Does a sum of classical squares stay positive?

(a) On the line, with [x, p] = i, let H be the Weyl-ordered operator with the symbol h = (x²/2 + p² − 1)² + 2(x²)². Prove or refute the claim H ≥ 0, and enclose E₀, the infimum of ⟨H⟩.
(b) As in (a), with h = (x² + p² − 1)² + 2(x²)².
(c) As in (a), with h = (3x² + p² − 1)² + 2(x²)².

Bounds are rounded outwards (lower ones down, upper ones up). Gaps and percentages come from the rounded numbers as printed.

(a) Expanded, h = 9x⁴/4 + x²p² + p⁴ − x² − 2p² + 1. Weyl ordering turns x²p² into px²p − 1/2. So H = p⁴ + px²p − 2p² + (9/4)x⁴ − x² + 1/2.

H is real, so take ψ real. Products are reduced by parts: ∫fψψ′ = −½∫f′ψ², ∫fψ′ψ″ = −½∫f′ψ′² and ∫fψψ″ = ∫(½f″ψ² − fψ′²).

The squares
  ‖ψ″ − (1/2)x²ψ + (7/6)ψ‖² = ⟨p⁴ + px²p − (7/3)p² + (1/4)x⁴ − (7/6)x² + 13/36⟩
  2‖x²ψ − (7/24)ψ‖² = ⟨2x⁴ − (7/6)x² + 49/288⟩
  (1/3)‖ψ′ + 2xψ‖² = ⟨(1/3)p² + (4/3)x² − 2/3⟩
add up to ⟨H − 61/96⟩, so E₀ ≥ 61/96 > 0.635.

Mixing xψ′ into the squares does better:
  ‖ψ″ + (3/2)x²ψ + 2xψ′ + (23/20)ψ‖² = ⟨p⁴ + px²p − (43/10)p² + (9/4)x⁴ − (111/20)x² + 809/400⟩
  (23/10)‖ψ′ + (129/92)xψ‖² = ⟨(23/10)p² + (16641/3680)x² − 129/40⟩
  (103/3680)‖xψ‖² = ⟨(103/3680)x²⟩
These add up to ⟨H − 681/400⟩, so E₀ ≥ 681/400 > 1.702.

The state e^(−3x²/4) has ⟨p⁴⟩ = 27/16, ⟨px²p⟩ = 3/4, ⟨p²⟩ = 3/4, ⟨x⁴⟩ = 1/3 and ⟨x²⟩ = 1/3, so E₀ ≤ 27/16 + 3/4 − 3/2 + 3/4 − 1/3 + 1/2 = 89/48 < 1.855.

The state (1 − x²/6)e^(−x²/2) has ⟨p⁴⟩ = 235/164, ⟨px²p⟩ = 131/164, ⟨p²⟩ = 175/246, ⟨x⁴⟩ = 59/164 and ⟨x²⟩ = 29/82, so E₀ ≤ 235/164 + 131/164 − 175/123 + 531/656 − 29/82 + 1/2 = 3473/1968 < 1.765.

So 1.702 ≤ E₀ ≤ 1.765, a gap of 3.6% of |E₀|. Numerically (uncertified) E₀ ≈ 1.7464. On the same scale the lower bounds 0.635 and 1.702 miss it by 64% and 2.5%, and the upper bounds 1.855 and 1.765 by 6.2% and 1.1%. The claim holds here. It can fail: the symbol x²p² gives px²p − 1/2, whose infimum is −1/4.

(b) Expanded, h = 3x⁴ + 2x²p² + p⁴ − 2x² − 2p² + 1. So H = p⁴ + 2px²p − 2p² + 3x⁴ − 2x².

The squares
  ‖ψ″ − x²ψ + (6/5)ψ‖² = ⟨p⁴ + 2px²p − (12/5)p² + x⁴ − (12/5)x² − 14/25⟩
  2‖x²ψ − (3/10)ψ‖² = ⟨2x⁴ − (6/5)x² + 9/50⟩
  (2/5)‖ψ′ + 2xψ‖² = ⟨(2/5)p² + (8/5)x² − 4/5⟩
add up to ⟨H − 59/50⟩, so E₀ ≥ 59/50 = 1.18.

Mixing xψ′ into the squares does better:
  ‖ψ″ + (17/10)x²ψ + (23/10)xψ′ + (13/10)ψ‖² = ⟨p⁴ + (189/100)px²p − (49/10)p² + (289/100)x⁴ − (731/100)x² + 21/10⟩
  (11/100)‖x²ψ + (9/11)xψ′ − (1/11)ψ‖² = ⟨(81/1100)px²p + (11/100)x⁴ − (29/100)x² + 1/110⟩
  (2/55)‖xψ′ + (1/2)ψ‖² = ⟨(2/55)px²p − 1/110⟩
  (29/10)‖ψ′ + (40/29)xψ‖² = ⟨(29/10)p² + (160/29)x² − 4⟩
  (12/145)‖xψ‖² = ⟨(12/145)x²⟩
These add up to ⟨H − 19/10⟩, so E₀ ≥ 19/10 = 1.9.

The state e^(−3x²/4) has ⟨p⁴⟩ = 27/16, ⟨px²p⟩ = 3/4, ⟨p²⟩ = 3/4, ⟨x⁴⟩ = 1/3 and ⟨x²⟩ = 1/3, so E₀ ≤ 27/16 + 3/2 − 3/2 + 1 − 2/3 = 97/48 < 2.021.

The state (1 − x²/6)e^(−x²/2) has ⟨p⁴⟩ = 235/164, ⟨px²p⟩ = 131/164, ⟨p²⟩ = 175/246, ⟨x⁴⟩ = 59/164 and ⟨x²⟩ = 29/82, so E₀ ≤ 235/164 + 131/82 − 175/123 + 177/164 − 29/41 = 487/246 < 1.980.

So 1.900 ≤ E₀ ≤ 1.980, a gap of 4.1% of |E₀|. Numerically (uncertified) E₀ ≈ 1.9721. On the same scale the lower bounds 1.180 and 1.900 miss it by 40% and 3.7%, and the upper bounds 2.021 and 1.980 by 2.5% and 0.40%. The claim holds here.

(c) Expanded, h = 11x⁴ + 6x²p² + p⁴ − 6x² − 2p² + 1. So H = p⁴ + 6px²p − 2p² + 11x⁴ − 6x² − 2.

The squares
  ‖ψ″ − 3x²ψ + (5/3)ψ‖² = ⟨p⁴ + 6px²p − (10/3)p² + 9x⁴ − 10x² − 29/9⟩
  2‖x²ψ − (1/3)ψ‖² = ⟨2x⁴ − (4/3)x² + 2/9⟩
  (4/3)‖ψ′ + 2xψ‖² = ⟨(4/3)p² + (16/3)x² − 8/3⟩
add up to ⟨H − 11/3⟩, so E₀ ≥ 11/3 > 3.666.

The state e^(−7x²/8) has ⟨p⁴⟩ = 147/64, ⟨px²p⟩ = 3/4, ⟨p²⟩ = 7/8, ⟨x⁴⟩ = 12/49 and ⟨x²⟩ = 2/7, so E₀ ≤ 147/64 + 9/2 − 7/4 + 132/49 − 12/7 − 2 = 12627/3136 < 4.027.

So 3.666 ≤ E₀ ≤ 4.027, a gap of 9.0% of |E₀|. Numerically (uncertified) E₀ ≈ 4.0029. On the same scale the lower bound misses it by 8.4%, and the upper by 0.60%. The claim holds here.